Counting the bound states of the well e^(−2r) (1 − e^(−r))³

In the continuum in three dimensions, H = −∇² + V(r) (ħ = 1, mass ½), with V(r) = −1200e^(−2r) (1 − e^(−r))³. For E = 0, −10 and −26, limit the number N(ℓ) of levels below E with angular momentum ℓ, and the total Σ(2ℓ + 1)N(ℓ).

Limits and their constants are rounded outwards to the digits shown (lower ones down, upper ones up), before being turned into whole counts. The tables' limits and the percentages come from the printed numbers.

In t = ln r, N(ℓ) counts the levels of −d²/dt² − q below −λ², where λ = ℓ + ½ and q = r²(E − V). At E = 0, q = 1200r²(1 − 3e^(−r) + 3e^(−2r) − e^(−3r))e^(−2r), which peaks at r ≈ 1.6. As q ≤ 63.66 ≤ 8.5², only ℓ ≤ 7 can count (Hardy). Each nodal interval needs its own share of ∫q₊^p dt, where q₊ = max(q, 0) (Bargmann for p = 1, otherwise Glaser–Martin–Grosse–Thirring):
∫q₊ dt = 77, times 1/2, gives N ≤ 38.50/λ
∫q₊² dt ≈ 3439.4, times 3/16, gives N ≤ 644.9/λ³
∫q₊⁴ dt ≈ 9817300, times 945/8192, gives N ≤ 1133000/λ⁷
Solvable wells in t, with y ∝ r^b, give both limits. Pöschl and Teller's c + Ay/(1 + y)² has ⌈(√(A + b²/4) − 2√(λ² − c))/b − ½⌉ levels. A negative count means none. Interval arithmetic proves:
(a) Aimed at ℓ = 5, y = (r/1.6)^(5/2) allows q ≥ −32.37 + 384y/(1 + y)², so N ≥ ⌈7.354 − 4√(λ² + 32.37)/5⌉.
(b) Aimed at ℓ = 0, y = (r/1.5)³ allows q ≥ −6.49 + 264y/(1 + y)², so N ≥ ⌈4.939 − 2√(λ² + 6.49)/3⌉.
(c) Aimed at ℓ = 0, y = (r/1.6)³ allows q ≤ 264y/(1 + y)², so N ≤ ⌈4.940 − 2λ/3⌉.
The table has the three integral limits that depend on λ, which are to be rounded down, and the lettered ones, which are to be rounded up. Then come the range that all the limits prove, and the true N from a validated node count.
ℓ | p=1 | p=2 | p=4 | (a) | (b) | (c) | proved | N
0 | 77.0 | 5160 | 146000000 | 2.78 | 3.20 | 4.61 | 4–5 | 4
1 | 25.7 | 192 | 66400 | 2.64 | 2.96 | 3.94 | 3–4 | 4
2 | 15.4 | 41.3 | 1860 | 2.38 | 2.55 | 3.28 | 3–4 | 3
3 | 11.0 | 15.1 | 177 | 2.01 | 2.05 | 2.61 | 3 | 3
4 | 8.56 | 7.08 | 30.4 | 1.55 | 1.49 | 1.94 | 2 | 2
5 | 7.00 | 3.88 | 7.45 | 1.02 | 0.89 | 1.28 | 2 | 2
6 | 5.93 | 2.35 | 2.32 | 0.44 | 0.28 | 0.61 | 1 | 1
7 | 5.14 | 1.53 | 0.85 | −0.18 | −0.35 | −0.06 | 0 | 0
The total, 105, is bracketed by 4 + 9 + 15 + 21 + 18 + 22 + 13 = 102 and 5 + 12 + 20 + 21 + 18 + 22 + 13 = 111. For ℓ ≤ 7, Bargmann alone allows 593, and all the integrals 426. Numerically, as λ rises from ½, N drops at λ ≈ 2.235, 4.049, 5.702 and 7.255. These have Σλ ≈ 19.241 and Σλ³ ≈ 644.80, which are 50% and 99.98% of their Lieb–Thirring limits, 38.50 and 644.9.

At E = −10, q = 10r²(−1 + 120e^(−2r) − 360e^(−3r) + 360e^(−4r) − 120e^(−5r)), which peaks at r ≈ 1.4 and vanishes at 0.280 and 2.22. As q ≤ 41.6 ≤ 6.5², only ℓ ≤ 5 can count. The integrals are about 36.938, 1119.2 and 1391600, so N ≤ 18.47/λ, 209.9/λ³ and 160600/λ⁷.
Morse's c + A(2y − y²) has ⌈(√A − √(λ² − c))/|b| − ½⌉ levels.
(a) Aimed at ℓ = 4, y = (r/1.4)^(5/4) allows q ≥ −43.42 + 84(2y − y²), so N ≥ ⌈6.832 − 4√(λ² + 43.42)/5⌉.
(b) Aimed at ℓ = 0, y = (r/1.5)² allows q ≥ −4.61 + 42(2y − y²), so N ≥ ⌈2.740 − √(λ² + 4.61)/2⌉.
(c) Aimed at ℓ = 0, y = (r/1.3)⁴ allows q ≤ 0.11 + 200y/(1 + y)², so N ≤ ⌈3.071 − √(λ² − 0.11)/2⌉.
ℓ | p=1 | p=2 | p=4 | (a) | (b) | (c) | proved | N
0 | 36.94 | 1680 | 20600000 | 1.54 | 1.63 | 2.89 | 2–3 | 2
1 | 12.4 | 62.2 | 9400 | 1.42 | 1.43 | 2.34 | 2–3 | 2
2 | 7.39 | 13.5 | 264 | 1.19 | 1.09 | 1.84 | 2 | 2
3 | 5.28 | 4.90 | 24.97 | 0.86 | 0.68 | 1.33 | 1–2 | 1
4 | 4.11 | 2.31 | 4.30 | 0.44 | 0.24 | 0.83 | 1 | 1
5 | 3.36 | 1.27 | 1.06 | −0.04 | −0.22 | 0.33 | 0–1 | 1
The total, 45, is bracketed by 2 + 6 + 10 + 7 + 9 = 34 and 3 + 9 + 10 + 14 + 9 + 11 = 56.

At E = −26, q = 2r²(−13 + 600e^(−2r) − 1800e^(−3r) + 1800e^(−4r) − 600e^(−5r)), which peaks at r ≈ 1.1 and vanishes at 0.488 and 1.56. As q ≤ 16.41 ≤ 4.5², only ℓ ≤ 3 can count. The integrals are about 10.275, 126.14 and 24665, so N ≤ 5.138/λ, 23.66/λ³ and 2846/λ⁷.
(a) Aimed at ℓ = 0, y = (r/1.1)^(3/2) allows q ≥ −18.49 + 32(2y − y²), so N ≥ ⌈3.271 − 2√(λ² + 18.49)/3⌉.
(b) Aimed at ℓ = 2, y = (r/1.1)⁶ allows q ≤ 2.56 + 60y/(1 + y)², so N ≤ ⌈0.885 − √(λ² − 2.56)/3⌉ for λ² > 2.56.
(c) Aimed at ℓ = 0, y = r⁸ allows q ≤ 172y/(1 + y)², so N ≤ ⌈1.214 − λ/4⌉.
ℓ | p=1 | p=2 | p=4 | (a) | (b) | (c) | proved | N
0 | 10.3 | 190 | 365000 | 0.38 | none | 1.09 | 1–2 | 1
1 | 3.43 | 7.02 | 167 | 0.23 | none | 0.84 | 1 | 1
2 | 2.06 | 1.52 | 4.67 | −0.05 | 0.25 | 0.59 | 0–1 | 1
3 | 1.47 | 0.56 | 0.45 | −0.43 | −0.15 | 0.34 | 0 | 0
The total, 9, is bracketed by 1 + 3 = 4 and 2 + 3 + 5 = 10.